Temple's bound for an excited level of Li₄H₂¹³⁺ as a piece of the triangular lattice

Nuclei 1–6, of charges 3, 1, 3, 3, 1, 3, are fixed in the xy plane at (0,1), (1,0), (2,1), (4,1), (5,2) and (6,1), with x in units of 0.3 and y in units of 0.3√3. An electron in ℝ³, at distances r₁, …, r₆ from them, has H = −½Δ − 3/r₁ − 1/r₂ − 3/r₃ − 3/r₄ − 1/r₅ − 3/r₆ in atomic units. We enclose the lowest level E that transforms like z under C₂h, about the centroid, from a trial function's mean ⟨H⟩ and variance σ².

Bounds are rounded outwards (lower ones down, upper ones up), and gaps come from the printed numbers. Each basis's ⟨H⟩ and Eckart's numerator are rounded up, and ρ and Eckart's denominator down.

The point group C₂h makes the sites within {1,6}, {2,5} and {3,4} equivalent. The distances, which the sums use unrounded, are
site | to 1 | to 2 | to 3 | to 4 | to 5 | to 6 | others' charge/distance, summed
1 | 0 | 0.6 | 0.6 | 1.2 | 1.59 | 1.8 | 11.5
2 | 0.6 | 0 | 0.6 | 1.04 | 1.59 | 1.59 | 15.4
3 | 0.6 | 0.6 | 0 | 0.6 | 1.04 | 1.2 | 15.1

All trial functions below have E's symmetry. If ρ is at most the next level of that symmetry, then ⟨(H−E)(H−ρ)⟩ ≥ 0, so E ≥ ⟨H⟩ − σ²/(ρ − ⟨H⟩) once ⟨H⟩ < ρ. Birman–Schwinger with N Sturmian shells on each of the 6 sites and a bounded tail certifies these floors under the first three such levels:
N | lowest | second | third | time
2 | −14.9 | −12.8 | −11.5 | 20 ms
4 | −11.8 | −7.68 | −6.84 | 10 ms
6 | −11.6 | −6.95 | −6.35 | 60 ms
8 | −11.6 | −6.87 | −6.25 | 70 ms
12 | −11.6 | −6.85 | −6.22 | 0.9 s
14 | −11.56 | −6.848 | −6.209 | 2.7 s
So take ρ = −6.85.

Now give each site Gaussians with exponents 0.1×2.5ʲ, j = 0–16 for p, 0–7 for d and 2–5 for f, and keep their combinations of that symmetry; the interval integrals take 8.7 s. Temple uses the Ritz vector, and Lehmann's bound is Temple's maximized over the basis, which grows in j or in angular momentum, whichever gives the smaller σ². The split is the percentage of σ² within 0.04 of a site, from 0.04 to 0.4, and beyond 0.4 (uncertified).
basis | size | ⟨H⟩ | σ² ≤ | split | Temple | Lehmann | its gap/(−E)
p, j≤4 | 15 | −11.526 | 1.48 | 1/77/22 | −11.85 | −11.73 | 1.8%
p, j≤6 | 21 | −11.5542 | 0.269 | 8/70/22 | −11.612 | −11.602 | 0.41%
pd, j≤6 | 63 | −11.5581 | 0.152 | 14/76/10 | −11.591 | −11.580 | 0.19%
pd, j≤8 | 75 | −11.55844 | 0.0408 | 15/50/35 | −11.5672 | −11.5642 | 0.050%
pdf, j≤8 | 111 | −11.55912 | 0.0101 | 68/25/7 | −11.5613 | −11.5610 | 0.016%
pdf, j≤11 | 120 | −11.559130 | 0.00142 | 9/38/53 | −11.55944 | −11.55939 | 0.0022%
pdf, j≤16 | 135 | −11.559130 | 0.00134 | 4/40/56 | −11.55942 | −11.55937 | 0.0021%
In the last row Temple's bound is 0.00134/4.71 ≈ 0.00028 under ⟨H⟩, and beats the Sturmian floor −11.56.

Raising the top exponent from 153 to 2384 divides σ² by 7.1 and lifts Temple's bound by 0.0019, while the unrounded ⟨H⟩ moves by 4×10⁻⁶. In the row p, j≤4, Lehmann's vector cuts Temple's error, measured from −11.559130, 1.7-fold although only 76% of it is the wanted state; 20% is the last row's second Ritz state, at −6.85.

Leaving out some of the 135 functions moves the two unrounded bounds as follows:
left out | ⟨H⟩ rises by | Lehmann falls by
j>8 | 3.9×10⁻⁶ | 0.0016
exponents up to 0.25 | 9.9×10⁻⁶ | 3.1×10⁻⁵
d | 0.00073 | 0.0058
f | 0.00068 | 0.0035
those on {1,6} | 0.0043 | 0.014
those on {2,5} | 0.00063 | 0.0044
those on {3,4} | 0.16 | 0.045

The second level's floor from N = 2, −12.8, is under E itself and can't serve as ρ. With ρ = −7.68 from N = 4, Temple's last gap would be 0.00035 in place of 0.00028. Lehmann's method with two levels under ρ = −6.21 gives E ≥ −11.55934. Its floor for the second level of this symmetry is no better than the Sturmian one, which, with the second Ritz value, puts that level in [−6.8480, −6.8461], which is [4.7111, 4.7133] above E. By Eckart's inequality, at most (⟨H⟩ − E)/(ρ − E) ≤ 0.00021/4.70 ≤ 4.5×10⁻⁵ of the last Ritz vector's squared norm lies outside the true state. Altogether −11.55934 ≤ E ≤ −11.55913.